Forces and potentials from energy bounds for ¹A₁, ³B₂ and ¹B₂ in two electrons on charges 1, 1/2 and 1 (isosceles triangle with apex angle 90°, R = 1.5 bohr)

Two electrons move in the continuum around fixed point charges: X(1) and X(3) are each a distance R from X(2), at an angle of 90°, where R = 1.5. In atomic units Ĥ = h₁ + h₂ + 1/r₁₂, with h = −∇²/2 − 1/r_X(1) − (1/2)/r_X(2) − 1/r_X(3). Energies omit the Coulomb energy among the centres, 2·(1/2)/1.5 + 1/2.121 ≈ 1.138. The point group is C2v, with X(1) at (0, 1.06, −0.21), X(2) at (0, 0, 0.85) and X(3) at (0, −1.06, −0.21). In each of the sectors ¹A₁ (totally symmetric), ³B₂ (transforming like y) and ¹B₂, the levels are E₀ ≤ E₁ ≤ …, with each multiplet counted once. What does an enclosure of E₀ prove about the exact state?

Bounds are rounded outwards (lower ones and ρ down, upper ones up), and the factor 2λ + 2c − s is rounded up. Relative widths come from the printed numbers.

Certified lower bounds on the levels of h include −1.4478 (1a₁), −0.9398 (1b₂), −0.6827 (2a₁), −0.5131 (3a₁), −0.3759 (2b₂) and −0.3550 (3b₂). Their sums bound the levels of Ĥ, as the repulsion is positive. Bazley's projection, 1/r₁₂ ≥ (Q r₁₂ Q)⁻¹ with Q spanned by the pairs of 40 orbitals, restores part of it:

sector | some low configurations without repulsion | Bazley's E₀ ≥ | Bazley's E₁ ≥
¹A₁ | (1a₁)² −2.8956, 1a₁ 2a₁ −2.1305, 1a₁ 3a₁ −1.9609 | −2.3029 | −1.7130
³B₂ | 1a₁ 1b₂ −2.3876, 1a₁ 2b₂ −1.8237, 1a₁ 3b₂ −1.8028 | −1.9849 | −1.6127
¹B₂ | 1a₁ 1b₂ −2.3876, 1a₁ 2b₂ −1.8237, 1a₁ 3b₂ −1.8028 | −1.8064 | −1.5965

A normalized ψ of K correlated Gaussians has λ = ⟨Ĥ⟩ and r = (Ĥ − λ)ψ. Even with half its kinetic energy, h is certified to stay above −1.97. So with T the electrons' kinetic energy and any s > 0, Ĥ + c ≥ (T + s)/2 for c = 3.94 + s/2. Given ρ ≤ E₁ and μ ≥ ⟨r|(Ĥ + c)⁻¹|r⟩, the weighted Temple inequality bounds λ − E₀ by ε = μ(ρ + c)/(ρ − λ). Where Bazley's bound on E₀ is closer, ε is the distance to that. The part χ of ψ orthogonal to the exact state lies above ρ and has ⟨χ|Ĥ − E₀|χ⟩ ≤ ε, so ‖χ‖² ≤ b = ε/(ρ − λ) and ⟨χ|T|χ⟩ ≤ τ = 2ε + (2λ + 2c − s)b. By hydrogen's inequality ⟨χ|1/r|χ⟩ ≤ ‖χ‖‖∇χ‖, its 1/r₁₂ is at most √(bτ), and its Σ1/r over both electrons twice that. For an operator A ≥ 0, √⟨A⟩ obeys the triangle inequality, so the exact mean lies between the two values (√⟨ψ|A|ψ⟩ ± √⟨χ|A|χ⟩)², once the larger is divided by 1 − b. Each step is rounded outwards, with μ covering the rounding of λ, and each ± has one more unit in its last digit for the rounding of the root before it.

¹A₁ has ρ = −1.713, s = 1 and c = 4.44. Some smaller bases give:

K | λ | μ | ε | b | τ | √(T in ψ) ± √τ | exact T
32 | −2.28443 | 0.000321 | 0.00154 | 0.00270 | 0.0121 | 1.045 ± 0.111 | [0.87, 1.34]
64 | −2.284542 | 3.41×10⁻⁵ | 0.000163 | 0.000286 | 0.00128 | 1.0455 ± 0.0359 | [1.01, 1.17]
128 | −2.2845540 | 3.45×10⁻⁶ | 0.0000165 | 2.89×10⁻⁵ | 0.000129 | 1.0455 ± 0.0115 | [1.069, 1.118]

At K = 256 (86 s), λ = −2.28455513 and μ = 4.41×10⁻⁷. Rounding up, ε = 0.00000211, b = 0.00000211/0.57155513 = 3.70×10⁻⁶, τ = 2·0.00000211 + 3.32·3.70×10⁻⁶ = 1.66×10⁻⁵ and √(bτ) = 7.84×10⁻⁶.

A | mean in ψ | its root ± √(bound in χ) | exact mean | relative width
T | 1.093060 | 1.04550 ± 0.00409 | [1.084, 1.102] | 1.6%
1/r₁₂ | 0.535296 | 0.73164 ± 0.00281 | [0.5311, 0.5395] | 1.6%
Σ1/r_X(1) | 1.579693 | 1.25686 ± 0.00397 | [1.569, 1.590] | 1.3%
Σ1/r_X(2) | 1.507050 | 1.22762 ± 0.00397 | [1.497, 1.517] | 1.3%

³B₂ has ρ = −1.613, s = 1 and c = 4.44. Some smaller bases give:

K | λ | μ | ε | b | τ | √(T in ψ) ± √τ | exact T
32 | −1.97949 | 0.000314 | 0.00243 | 0.00664 | 0.0310 | 1.173 ± 0.178 | [0.99, 1.84]
64 | −1.979608 | 3.20×10⁻⁵ | 0.000247 | 0.000674 | 0.00315 | 1.1730 ± 0.0563 | [1.24, 1.52]
128 | −1.9796195 | 3.59×10⁻⁶ | 0.0000277 | 7.56×10⁻⁵ | 0.000353 | 1.1730 ± 0.0189 | [1.331, 1.421]

At K = 256 (84 s), λ = −1.97962066 and μ = 6.07×10⁻⁷. Rounding up, ε = 0.00000469, b = 0.00000469/0.36662066 = 1.28×10⁻⁵, τ = 2·0.00000469 + 3.93·1.28×10⁻⁵ = 5.97×10⁻⁵ and √(bτ) = 2.77×10⁻⁵.

A | mean in ψ | its root ± √(bound in χ) | exact mean | relative width
T | 1.375864 | 1.17297 ± 0.00774 | [1.357, 1.395] | 2.8%
1/r₁₂ | 0.383805 | 0.61952 ± 0.00528 | [0.377, 0.391] | 3.6%
Σ1/r_X(1) | 1.547697 | 1.24406 ± 0.00746 | [1.529, 1.567] | 2.5%
Σ1/r_X(2) | 1.287792 | 1.13481 ± 0.00746 | [1.270, 1.305] | 2.7%

¹B₂ has ρ = −1.597, s = 1 and c = 4.44. Some smaller bases give:

K | λ | μ | ε | b | τ | √(T in ψ) ± √τ | exact T
32 | −1.7851 | 0.000778 | 0.0118 | 0.0628 | 0.295 | 1.031 ± 0.545 | [0.2, 2.7]
64 | −1.78542 | 9.58×10⁻⁵ | 0.00145 | 0.00770 | 0.0361 | 1.032 ± 0.191 | [0.70, 1.51]
128 | −1.785460 | 1.25×10⁻⁵ | 0.000189 | 0.00101 | 0.00474 | 1.0316 ± 0.0690 | [0.92, 1.22]

At K = 256 (78 s), λ = −1.7854649 and μ = 1.97×10⁻⁶. Rounding up, ε = 0.0000298, b = 0.0000298/0.1884649 = 0.000159, τ = 2·0.0000298 + 4.31·0.000159 = 0.000745 and √(bτ) = 0.000345.

A | mean in ψ | its root ± √(bound in χ) | exact mean | relative width
T | 1.06422 | 1.0316 ± 0.0274 | [1.00, 1.13] | 12%
1/r₁₂ | 0.46048 | 0.6786 ± 0.0187 | [0.435, 0.487] | 11%
Σ1/r_X(1) | 1.34198 | 1.1584 ± 0.0264 | [1.28, 1.41] | 9.7%
Σ1/r_X(2) | 1.25243 | 1.1191 ± 0.0264 | [1.19, 1.32] | 10%

The total energy E is E₀ ∈ [λ − ε, λ] plus the centres' own [1.1380, 1.1381]. The virial theorem gives the force on a uniform stretch, −R dE/dR = E + ⟨T⟩:

state | E | E + ⟨T⟩ | dE/dR | the frame tends to
¹A₁ | [−1.1466, −1.1464] | [−0.0626, −0.0444] | [0.029, 0.042] | shrink
³B₂ | [−0.8417, −0.8415] | [0.5153, 0.5535] | [−0.369, −0.343] | expand
¹B₂ | [−0.6475, −0.6473] | [0.3525, 0.4827] | [−0.322, −0.235] | expand

The exact means are ordered (with overlapping ones in braces) as follows.
T: {¹B₂, ¹A₁} < ³B₂
1/r₁₂: ³B₂ < ¹B₂ < ¹A₁
Σ1/r_X(1): ¹B₂ < ³B₂ < ¹A₁
Σ1/r_X(2): {¹B₂, ³B₂} < ¹A₁